Tangent bounds for a 3D quantum dot with 6 electrons (3 up, 3 down) at coupling 2

In the 3D continuum and in oscillator units, 6 electrons (3 up, 3 down) have H = Σ (pᵢ² + rᵢ²)/2 + Σ 2/rᵢⱼ, with 15 pairs. Bound the lowest energy E.

Final and intermediate bounds are rounded outwards (lower ones down, upper ones up), with their coefficients rounded in the safe direction. Gaps come from the printed bounds.

1. No repulsion. The shells hold 1, 2 up and 1, 2 down, with four quanta in all, so E ≥ 4 + 9 = 13.

2. One tangent. 1/r is convex in r², so 1/r ≥ 3/(2d) − r²/(2d³) for any d > 0, which leaves a solvable oscillator. The sum of rᵢⱼ² is the particle number times the sum of squared distances from the centre of mass, so only the relative modes soften, to a frequency Ω. Here Ω² = 1 − 12/d³ and the constant is 45/d. Filling shells, the relative modes give at least (23/2)Ω. At and near the optimized d:
d = 2.4: Ω = √(1 − 12/2.4³) ≥ 0.3632 and E ≥ 3/2 + (23/2)·0.3632 + 45/2.4 ≥ 24.42
d = 2.7: Ω = √(1 − 12/2.7³) ≥ 0.6247 and E ≥ 3/2 + (23/2)·0.6247 + 45/2.7 ≥ 25.35
d = 3.4: Ω = √(1 − 12/3.4³) ≥ 0.8334 and E ≥ 3/2 + (23/2)·0.8334 + 45/3.4 ≥ 24.31

3. A tangent for each kind of pair. Take d = 2.6 for the nine ↑↓ pairs, 2.8 for the three ↑↑ pairs and 2.8 for the three ↓↓ pairs.
The ↑ and ↓ clouds oscillate against each other at √(1 − 12/2.6³) ≥ 0.5632.
Within ↑ there are at least 5 quanta with zero-point motion, at √(1 − 6/2.8³ − 6/2.6³) ≥ 0.6207.
Within ↓ there are at least 5 quanta with zero-point motion, at √(1 − 6/2.8³ − 6/2.6³) ≥ 0.6207.
E ≥ 3/2 + (3/2)·0.5632 + 5·0.6207 + 5·0.6207 + 27/2.6 + 9/2.8 + 9/2.8 ≥ 25.36.

4. A determinant. Fill the unit oscillator's orbitals, labelled by Cartesian quanta: (0,0,0) (1,0,0) (0,0,1) for spin up; (0,0,0) (1,0,0) (0,1,0) for spin down. The pair distribution follows from the form factors ⟨a|e^(ik·r)|b⟩, quoted without e^(−x/2), where x = k²/2. Each mode contributes the Laguerre polynomial Lₙ(y) on the diagonal, and the squared modulus (m!/n!)y^(n−m)[Lₘ^(n−m)(y)]² between m < n quanta, with y half the square of that component of k. The squared form factors between different orbitals average to x/3 for (0,0,0)(1,0,0), (0,0,0)(0,0,1), (0,0,0)(0,1,0); x²/15 for (1,0,0)(0,0,1), (1,0,0)(0,1,0).
Averaged over directions, the square of the diagonal form factors' sum is 36 − 16x + 28x²/15.
Exchange removes the sum of all squared moduli, 3 + 8x²/15 (spin up) and 3 + 8x²/15 (spin down).
Halving the rest, Σ⟨e^(ik·rᵢⱼ)⟩ = (15 − 8x + 0.4x²)e^(−x). By Fourier transformation, xʲe^(−x) adds to ⟨rˢ⟩ the Gaussian's value times (−s/2)(1 − s/2)…(j − 1 − s/2).
In Σ⟨1/rᵢⱼ⟩ the powers of x count as 1, 1/2, 3/4 times √(2/π), which gives (15 − 4 + 0.3)·√(2/π) ≤ 9.0161.
No particle can lose a quantum, so the centre of mass is in its ground state, and the relative motion has the oscillator energy 4 + 15/2 = 23/2, half of it kinetic.

5. The upper bound. Stretching only the relative coordinates by t gives ⟨H⟩ ≤ 3/2 + 23/(4t²) + 23t²/4 + 18.033/t. At t = 1.32, E ≤ 28.49.

Result: 25.36 ≤ E ≤ 28.49. Relative to the trial energy's rise above step 1, 15.49, the gaps are 20.3% (one tangent) and 20.2% (tangents by spin). The trial state's pairs have an rms distance of 1.32·√(6·(23/2)/15) ≈ 2.83 and a mean 1/r of 0.455, where step 2's tangent at d = 2.7 credits them with 0.352.

The single tangent and the same determinant at other couplings, with gaps relative to the upper bound's rise above 13:
Coupling 0.4: 15.7173 ≤ 3/2 + (23/2)·√(1 − 2.4/2.27³) + 9/2.27 ≤ E ≤ 3/2 + (23/4)(1.08² + 1/1.08²) + 3.60644/1.08 ≤ 16.4758, a gap of 21.8%
Coupling 1.2: 20.744 ≤ 3/2 + (23/2)·√(1 − 7.2/2.5³) + 27/2.5 ≤ E ≤ 3/2 + (23/4)(1.2² + 1/1.2²) + 10.81932/1.2 ≤ 22.790, a gap of 20.9%
Coupling 3: 30.670 ≤ 3/2 + (23/2)·√(1 − 18/2.93³) + 67.5/2.93 ≤ E ≤ 3/2 + (23/4)(1.45² + 1/1.45²) + 27.0483/1.45 ≤ 34.979, a gap of 19.6%
Coupling 5: 40.265 ≤ 3/2 + (23/2)·√(1 − 30/3.3³) + 112.5/3.3 ≤ E ≤ 3/2 + (23/4)(1.65² + 1/1.65²) + 45.0805/1.65 ≤ 46.588, a gap of 18.8%
Coupling 10: 60.64 ≤ 3/2 + (23/2)·√(1 − 60/4.03³) + 225/4.03 ≤ E ≤ 3/2 + (23/4)(2² + 1/2²) + 90.161/2 ≤ 71.02, a gap of 17.9%

Second case. 6 electrons (3 up, 3 down) have H = Σ (pᵢ² + rᵢ²)/2 + Σ 1/(4rᵢⱼ), with 15 pairs.

1. No repulsion. As in the last case.

2. One tangent. Here Ω² = 1 − 1.5/d³ and the constant is 5.625/d. Filling shells, the relative modes give at least (23/2)Ω. At and near the optimized d:
d = 2: Ω = √(1 − 1.5/2³) ≥ 0.9013 and E ≥ 3/2 + (23/2)·0.9013 + 5.625/2 ≥ 14.677
d = 2.2: Ω = √(1 − 1.5/2.2³) ≥ 0.9268 and E ≥ 3/2 + (23/2)·0.9268 + 5.625/2.2 ≥ 14.715
d = 2.8: Ω = √(1 − 1.5/2.8³) ≥ 0.9652 and E ≥ 3/2 + (23/2)·0.9652 + 5.625/2.8 ≥ 14.608

3. A tangent for each kind of pair. Take d = 2.2 for the nine ↑↓ pairs, 2.3 for the three ↑↑ pairs and 2.3 for the three ↓↓ pairs.
The ↑ and ↓ clouds oscillate against each other at √(1 − 1.5/2.2³) ≥ 0.9268.
Within ↑ there are at least 5 quanta with zero-point motion, at √(1 − 0.75/2.3³ − 0.75/2.2³) ≥ 0.9316.
Within ↓ there are at least 5 quanta with zero-point motion, at √(1 − 0.75/2.3³ − 0.75/2.2³) ≥ 0.9316.
E ≥ 3/2 + (3/2)·0.9268 + 5·0.9316 + 5·0.9316 + 3.375/2.2 + 1.125/2.3 + 1.125/2.3 ≥ 14.718.

4. A determinant. As in the last case.

5. The upper bound. Stretching only the relative coordinates by t gives ⟨H⟩ ≤ 3/2 + 23/(4t²) + 23t²/4 + 2.2541/t. At t = 1.05, E ≤ 15.202.

Result: 14.718 ≤ E ≤ 15.202. Relative to the trial energy's rise above step 1, 2.202, the gaps are 22.1% (one tangent) and 22.0% (tangents by spin). The trial state's pairs have an rms distance of 1.05·√(6·(23/2)/15) ≈ 2.25 and a mean 1/r of 0.572, where step 2's tangent at d = 2.2 credits them with 0.444.

The single tangent and the same determinant at other couplings, with gaps relative to the upper bound's rise above 13:
Coupling 0.05: 13.34837 ≤ 3/2 + (23/2)·√(1 − 0.3/2.16³) + 1.125/2.16 ≤ E ≤ 3/2 + (23/4)(1.01² + 1/1.01²) + 0.450805/1.01 ≤ 13.44862, a gap of 22.3%
Coupling 0.15: 14.0373 ≤ 3/2 + (23/2)·√(1 − 0.9/2.2³) + 3.375/2.2 ≤ E ≤ 3/2 + (23/4)(1.03² + 1/1.03²) + 1.352415/1.03 ≤ 14.3332, a gap of 22.2%
Coupling 0.375: 15.5519 ≤ 3/2 + (23/2)·√(1 − 2.25/2.26³) + 8.4375/2.26 ≤ E ≤ 3/2 + (23/4)(1.07² + 1/1.07²) + 3.3810375/1.07 ≤ 16.2653, a gap of 21.8%
Coupling 0.625: 17.181 ≤ 3/2 + (23/2)·√(1 − 3.75/2.34³) + 14.0625/2.34 ≤ E ≤ 3/2 + (23/4)(1.12² + 1/1.12²) + 5.6350625/1.12 ≤ 18.328, a gap of 21.5%
Coupling 1.25: 21.042 ≤ 3/2 + (23/2)·√(1 − 7.5/2.5³) + 28.125/2.5 ≤ E ≤ 3/2 + (23/4)(1.22² + 1/1.22²) + 11.270125/1.22 ≤ 23.160, a gap of 20.8%